Closed-walk bounds for the Γ-matrix Kitaev model on a four-coordinated tetragonal net, K = (1, 3, 2)

Spins 3/2, each with five anticommuting Hermitian matrices Γ that square to 1, sit on an infinite four-coordinated tetragonal net. Its 3D cell has eight sites (A1 to A8), and A7(1,0,1) is A7 shifted by (1,0,1) cells. Each cell's 16 bonds form three symmetry classes:
class 1, K₁ = 1: A1–A2, A3–A7(1,0,1), A4–A5, A6–A8(0,−1,−1) (making dimers)
class 2, K₂ = 3: A1–A4(1,0,0), A2–A5(1,1,0), A3–A8(0,−1,0), A6–A7 (making dimers)
class 3, K₃ = 2: A1–A3, A1–A8, A2–A6(0,1,0), A2–A7, A3–A4, A4–A8, A5–A6, A5–A7(0,−1,0) (making squares)
A site uses a different Γ for each of its bonds in H = Σ K ΓᵢΓⱼ. Bound the ground-state energy per site, e, without assuming a flux sector.

Bounds are rounded outwards (lower ones down, upper ones up), and any percentage after “over” down. Gaps come from the printed bounds.

Kitaev's mapping turns H into free Majorana fermions with conserved bond signs uᵢⱼ = −uⱼᵢ = ±1. For the best signs, e = −⟨|ε|⟩/2, averaged over the eigenvalues ε of Mᵢⱼ = iKuᵢⱼ. Row sums show |ε| ≤ 8. The moments μₙ = ⟨εⁿ⟩ count closed walks, and odd loops cancel against their reverses. Let w₁, w₂, w₃, w₄, w₅, w₆ be the mean product of iu around these loops, from −1 (π flux) to 1:
w₁: A1–A3–A4–A8, two squares a cell
w₂: A1–A8–A3(0,1,0)–A1(0,1,0)–A4(1,1,0)–A3(1,1,0)–A8(1,0,0)–A4(1,0,0), two octagons a cell
w₃: A1–A8–A4–A5–A6–A2(0,−1,0)–A5(1,0,0)–A4(1,0,0), eight octagons a cell
w₄: A1–A8–A4–A5–A7(0,−1,0)–A2(0,−1,0)–A5(1,0,0)–A4(1,0,0), four octagons a cell
w₅: A1–A3–A4–A5–A6–A2(0,−1,0)–A5(1,0,0)–A4(1,0,0), four octagons a cell
w₆: A1–A2–A6(0,1,0)–A7(0,1,0)–A2(0,1,0)–A1(0,1,0)–A3(0,1,0)–A8, four octagons a cell
With ΣK² = 18 at A1,
  μ₂ = 18
  μ₄ = 534 + 32w₁
  μ₆ = 18564 + 2688w₁
  μ₈ = 699686 + 164864w₁ + 5184w₂ + 2304w₃ + 1152w₄ + 1152w₅ + 1152w₆

Cauchy–Schwarz gives e ≥ −√μ₂/2 ≥ −2.1214. An even polynomial that touches t = |ε| from above at 5/2 and 11/2 uses more:
  940775 + 242124t² − 5552t⁴ + 64t⁶ − 901120t = (2t − 5)²(2t − 11)²(311 + 64t + 4t²) ≥ 0.
Averaging gives 901120⟨|ε|⟩ ≤ 3522335 − 5632w₁, which is at most 3527967, at w₁ = −1. So e ≥ −3527967/1802240 > −1.9576.

For a trial sector, take u = 1 along each bond as listed, but −1 on A1–A4(1,0,0), A3–A8(0,−1,0) and A2–A7, repeated in every cell. Then w₁ = −1, w₂ = −1, w₃ = −1, w₄ = 1, w₅ = 1 and w₆ = −1, and this sector has μ₄ = 502 and μ₆ = 15876. Hölder's inequality gives e ≤ −√(μ₂³/μ₄)/2 ≤ −1.7042, and polynomials under |ε| of degree 8, 12 and 32 give −1.8502, −1.9017 and −1.9280. An uncertified band sum is −1.9304.

Any even polynomial above |ε| on [0, 8] bounds e from below once every loop is given its worst flux. A linear program picks one of each degree, and Sturm's theorem checks it. The last two columns describe the uncertified optimum, and like the gap they use the loop relations.
degree | loop types | e ≥ | with loop relations | relative gap to −1.9280 | touches at t | w₁, w₂, w₃, w₄
2 | 0 | −2.1214 | −2.1214 | 10% | 4.2 | –
4 | 1 | −2.0441 | −2.0441 | 6.0% | 3.8, 8.0 | −1
6 | 1 | −1.9559 | −1.9559 | 1.4% | 2.4, 5.7 | −1
8 | 6 | −1.9516 | −1.9491 | 1.1% | 2.3, 5.6, 8.0 | −1, −1, 1, −1
10 | 16 | −1.9403 | −1.9400 | 0.62% | 2.0, 4.8, 6.1 | −1, −1, −1, 1
12 | 72 | −1.9403 | −1.9385 | 0.54% | 2.0, 4.5, 6.0, 8.0 | −1, −1, −1, 1
14 | 387 | −1.9403 | −1.9354 | 0.38% | 1.8, 3.5, 5.4, 6.3 | −1, −1, −1, 1
Loops of types 1 and 3 merge into one of type 4, whose sign is their product. That relation requires −w₁ − w₃ − w₄ ≤ 1. Without the relations, the optimum at degree 8 has w₁ = −1, w₃ = −1 and w₄ = −1, which makes the left side 3.

The best lower bound is the table's entry for degree 14 with loop relations, from a separate polynomial that isn't printed. So −1.9354 ≤ e ≤ −1.9280. At degree 14 with the loop relations, w₁ ≥ −0.59 would force e ≥ −1.9277, so over 79% of those squares have π flux; and w₂ ≥ −0.48 would force e ≥ −1.9279, so over 74% of those octagons have π flux. The 0.0074 between the bounds is too wide for this energy argument to fix the sign of w₃. Only w₁, w₂ and w₃ were tested in this way.